Stretching zero-point energy of difluoro(dimethyl)silane

Consider the 6 bonds to hydrogen of difluoro(dimethyl)silane (SMILES C[Si](C)(F)F), leaving out all other motion: 1, 2, 3 and 4 are C–H (1.102 Å, a = 1.92 Å⁻¹); 5 and 6 are C–H (1.102 Å, a = 1.92 Å⁻¹). With Δrᵢ a bond's extension and aᵢ its Morse parameter, let xᵢ = aᵢΔrᵢ ∈ ℝ, pᵢ = −i∂/∂xᵢ and yᵢ = 1 − exp(−xᵢ). Wilson's kinetic matrix and B3LYP/def2-SVP force constants, rounded and without couplings under 0.4%, give symmetric matrices g and f. In cm⁻¹, H = p·gp + y·fy, with

p·gp = 66.8(p₁² + p₂² + p₃² + p₄² + p₅² + p₆²) − 3.2(p₁p₂ + p₁p₅ + p₂p₅ + p₃p₄ + p₃p₆ + p₄p₆),
y·fy = 36300(y₁² + y₂² + y₃² + y₄² + y₅² + y₆²).

Bound its lowest eigenvalue E. All claims are about this model, not about experiment.

Bounds, including any figure marked "at least", are rounded outwards (lower ones down, upper ones up); within lower bounds, ε and d·η/2 are rounded up, and the bonds' energies down. The percentages below come from the printed numbers.

Uncoupled, each bond would be a Morse oscillator with energy √(gᵢᵢfᵢᵢ) − gᵢᵢ/4, in all 4·1540.490 + 2·1540.490 = 9242.940. Since |2gᵢⱼpᵢpⱼ| ≤ ε(gᵢᵢpᵢ² + gⱼⱼpⱼ²) for ε = |gᵢⱼ|/√(gᵢᵢgⱼⱼ), and likewise for f, paying for the cross terms leaves the shares (0.952, 0.952, 0.952, 0.952, 0.952, 0.952) of the gᵢᵢ and (1, 1, 1, 1, 1, 1) of the fᵢᵢ. So E ≥ 4·1503.45 + 2·1503.45 = 9020.7, and with one quantum in bond 1 the next level is at least 11932.23.

Completing a square with any vector field F(x) gives p·gp ≥ div F − F·g⁻¹F. Take F = N(y − η) for a matrix N with diagonal d, so that div F = Σdᵢ(1 − yᵢ), and put η = f⁻¹d/2. What remains is a quadratic form, and

E ≥ tr N − d·η/2 whenever f − Nᵀg⁻¹N ⪰ 0.

For N = diag(1519.4, 1519.4, 1519.4, 1519.4, 1519.4, 1519.4) that matrix has the pivots 1700, 1280, 1700, 1280, 4.88, 4.88, and E ≥ 9116.4 − 95.40. The choice N = √(gf) makes the matrix vanish. Its trace is half the sum of the harmonic frequencies 3038.9, 3038.9, 3151.5, 3151.5, 3151.5, 3151.5, which before their rounding is at least 9341.7818. It has d = (1556.96, 1556.96, 1556.96, 1556.96, 1556.96, 1556.96) and η = (0.0214, 0.0214, 0.0214, 0.0214, 0.0214, 0.0214), whose unrounded values give d·η/2 ≤ 100.1709.

From above, take the product of exp(−bᵢ(1 − mᵢ)xᵢ + bᵢyᵢ), with b = (23.31, 23.31, 23.31, 23.31, 23.31, 23.31) and means ⟨y⟩ = m = (0.0214, 0.0214, 0.0214, 0.0214, 0.0214, 0.0214). Its energy is 4571.36 (kinetic) + 4571.84 (variances) + 99.74 (m·fm). Ritz's method multiplies it by polynomials in y. Each distance below is to the best opposite bound, 9241.620667 or 9241.620669, relative to the anharmonic correction 100.1709.

method | bound | distance | time
N diagonal | ≥ 9021.00 | 220% | 20 ms
N on bonds that meet (18 entries) | ≥ 9241.6109 | 0.0098% | 30 ms
N full (36 entries) | ≥ 9241.6109 | 0.0098% | 5 ms
degree 0 (1 function) | ≤ 9243.0 | 1.4% | 30 ms
degree 2 (28 functions) | ≤ 9241.641 | 0.020% | 30 ms
degree 4 (210 functions) | ≤ 9241.620698 | 3.1×10⁻⁵% | 60 ms
degree 6 (924 functions) | ≤ 9241.620669 | 2.0×10⁻⁶% | 50 ms

Temple's inequality, with the variance 0.001828 at degree 6 and the next level's bound 11932.23, gives E ≥ 9241.620667. That beats the full N. So 9241.620667 ≤ E ≤ 9241.620669 for difluoro(dimethyl)silane, and the uncoupled value is too high by at least 1.3.

Forcing some entries of N to zero, and maximizing its trace again, shows what the 5 kinds of pair with the largest |NᵢⱼNⱼᵢ| are worth; the loss is the fall in the lower bound. Couplings are relative to the geometric mean of the diagonal, and the correlation of the y's is the Ritz state's.

pairs | bonds | in g | in f | correlation | loss
(1,5) (2,5) (3,6) (4,6) | C–H, C–H | −0.024 | 0 | −0.012 | 100
(1,2) (3,4) | C–H, C–H | −0.024 | 0 | −0.012 | 73
(1,3) (2,4) | C–H, C–H | 0 | 0 | 0.000 | <0.3
(1,4) (2,3) | C–H, C–H | 0 | 0 | 0.000 | <0.3
(1,6) (2,6) (3,5) (4,5) | C–H, C–H | 0 | 0 | 0.000 | <0.3

For other masses, recalculate the full N, and the Ritz value at degree 6 with b and m adapted to the new g. A deuteron on bond 1 makes g₁₁ = 35.99 and 8834.860 ≤ E ≤ 8834.872. A deuteron on bond 5 makes g₅₅ = 35.99 and 8834.860 ≤ E ≤ 8834.872. These brackets do not decide which site is lowest.

Gaps and ratios use the printed bounds unless stated. Intermediate decimals and uncertified values are each rounded from full precision. The final lower bound is from Temple's inequality.